Magnetization steps of spins 1/2 on a polyhedron of 6 triangles and 6 pentagons

All 14 sites have spin s = 1/2. H = Σ J Sᵢ·Sⱼ over 24 bonds:
J = 1 on the path 1–2–…–14, 1–3, 1–4, 2–4, 2–9, 3–7, 5–10, 6–12, 8–13, 11–13, 11–14, 12–14
Bound the lowest energy E(S) of each total spin. With M the total Sᶻ, which M are provably the ground state's in H − hM?

Bounds on E(S) are rounded outwards (lower ones down, upper ones up), and the largest ε is rounded up. Gaps, steps and percentages come from the printed numbers.

The polarized state has E(7) = 24×0.25 = 6. A magnon Σ uᵢS⁻ᵢ lowers this by ε if εuᵢ = Σⱼ J sⱼ(uᵢ − uⱼ). Here Σⱼ J sⱼ is 1.5 on {1,5…10,14} and 2 on {2,3,4,11,12,13}, which leads to ε(ε − 2)(ε² − 3ε + 3/4)(ε² − 3ε + 7/4)(ε² − (7/2)ε + 9/4)²(ε² − (9/2)ε + 19/4)² = 0. The largest ε is the top root of ε² − (9/2)ε + 19/4, just under 2.8091 (2-fold). Magnons are bosons whose hard cores and SᶻSᶻ repulsion (J > 0) only raise the energy, so E(7 − k) ≥ 6 − 2.8091k, and ε is the saturation field.

For S = 4, split H − 3M into solvable pieces, whose minima add up to a lower bound. S(A) sums the spins on the sites A, and a ⊗ b → c gives the sizes of two spins and of their sum. M′ is a piece's own M:
  S₂·S₉ − M′ is least at 1/2 ⊗ 1/2 → 0: −0.75 − 1×0 = −0.75; likewise S₃·S₇, S₄·S₅, S₆·S₁₂, S₈·S₁₃ and S₁₀·S₁₁
  S₅·S₆ − M′ is least at 1/2 ⊗ 1/2 → 0: −0.75 − 1×0 = −0.75; likewise S₅·S₁₀, S₆·S₇, S₇·S₈, S₈·S₉ and S₉·S₁₀
  0.5 S(1,2,3,4)² − 2M′ is least at spin 1: 0.5×2 − 2×1 = −1; likewise S(11,12,13,14)²
The pieces' fields total 2 on 1, 14; 2 + 1 = 3 on 2, 3, 4, 11, 12, 13; 3×1 = 3 on 5…10. The field missing on single spins costs at most 2×1×(1/2) = 1. Subtract the squares' s(s+1) terms, 3. The sum is −6×0.75 − 6×0.75 − 2×1 − 1 − 3 = −15, so at M = S, E(S) ≥ −15 + 3S.

A moment bound minimizes ⟨H⟩ requiring only ⟨O†O⟩ ≥ 0 for spin polynomials O of a given degree (at degree 3, scalars and vectors on connected sites), and that S² acts as S(S+1) in the moments used. From degree 2 it also uses two facts about a sector's lowest state: ⟨[H, Sᵢ·Sⱼ×Sₖ]⟩ = 0, and ⟨[O, [H, O]]⟩ ≥ 0 for O = Σ c Sᵢ·Sⱼ. At S = 4 the sizes are 15 (<0.1 s), 317 (0.3 s) and 971 (1 s) moments. Certified bounds on E(S), with the pieces retuned for each S:
S | multiplets | magnons ≥ | pieces ≥ | degree 1 ≥ | degree 2 ≥ | degree 3 ≥ | trial ≤
6 | 13 | 3.190 | 3.000 | −2.674 | 3.042 | 3.189 | 3.191
5 | 77 | 0.381 | 0.000 | −4.981 | 0.205 | 0.425 | 0.508
4 | 273 | −2.428 | −3.000 | −6.889 | −2.279 | −2.085 | −1.934
3 | 637 | −5.237 | −6.000 | −8.404 | −4.195 | −4.044 | −3.743
2 | 1001 | −8.046 | −7.750 | −9.533 | −5.556 | −5.443 | −5.232
1 | 1001 | −10.855 | −9.000 | −10.282 | −6.382 | −6.260 | −6.123
0 | 429 | −13.664 | −9.000 | −10.656 | −6.705 | −6.539 | −6.451

Relative to the spectrum's width, about 6 + 6.451 = 12.451, the worst gaps to the trial energies are 58% for magnons (at S = 0), 23% for pieces (at S = 1), 47% for degree 1 (at S = 6), 3.6% for degree 2 (at S = 3) and 2.4% for degree 3 (at S = 3).

M = S is lowest wherever its trial energy − hS is below the lower bound − hS′ of every other spin S′. That proves these steps below saturation:
  M = 0 between h = 0 and −6.26 + 6.451 = 0.191
  M = 1 between h = −6.123 + 6.539 = 0.416 and −5.443 + 6.123 = 0.68
  M = 2 between h = −5.232 + 6.26 = 1.028 and −4.044 + 5.232 = 1.188
  M = 4 between h = −1.934 + 4.044 = 2.11 and 0.425 + 1.934 = 2.359
  M = 5 between h = 0.508 + 2.085 = 2.593 and 3.19 − 0.508 = 2.682
  M = 6 between h = 3.191 − 0.425 = 2.766 and 6 − 3.191 = 2.809
The widest of these, at 1/7 of the full M, spans 9.4% of the saturation field. The table leaves M = 3 undecided.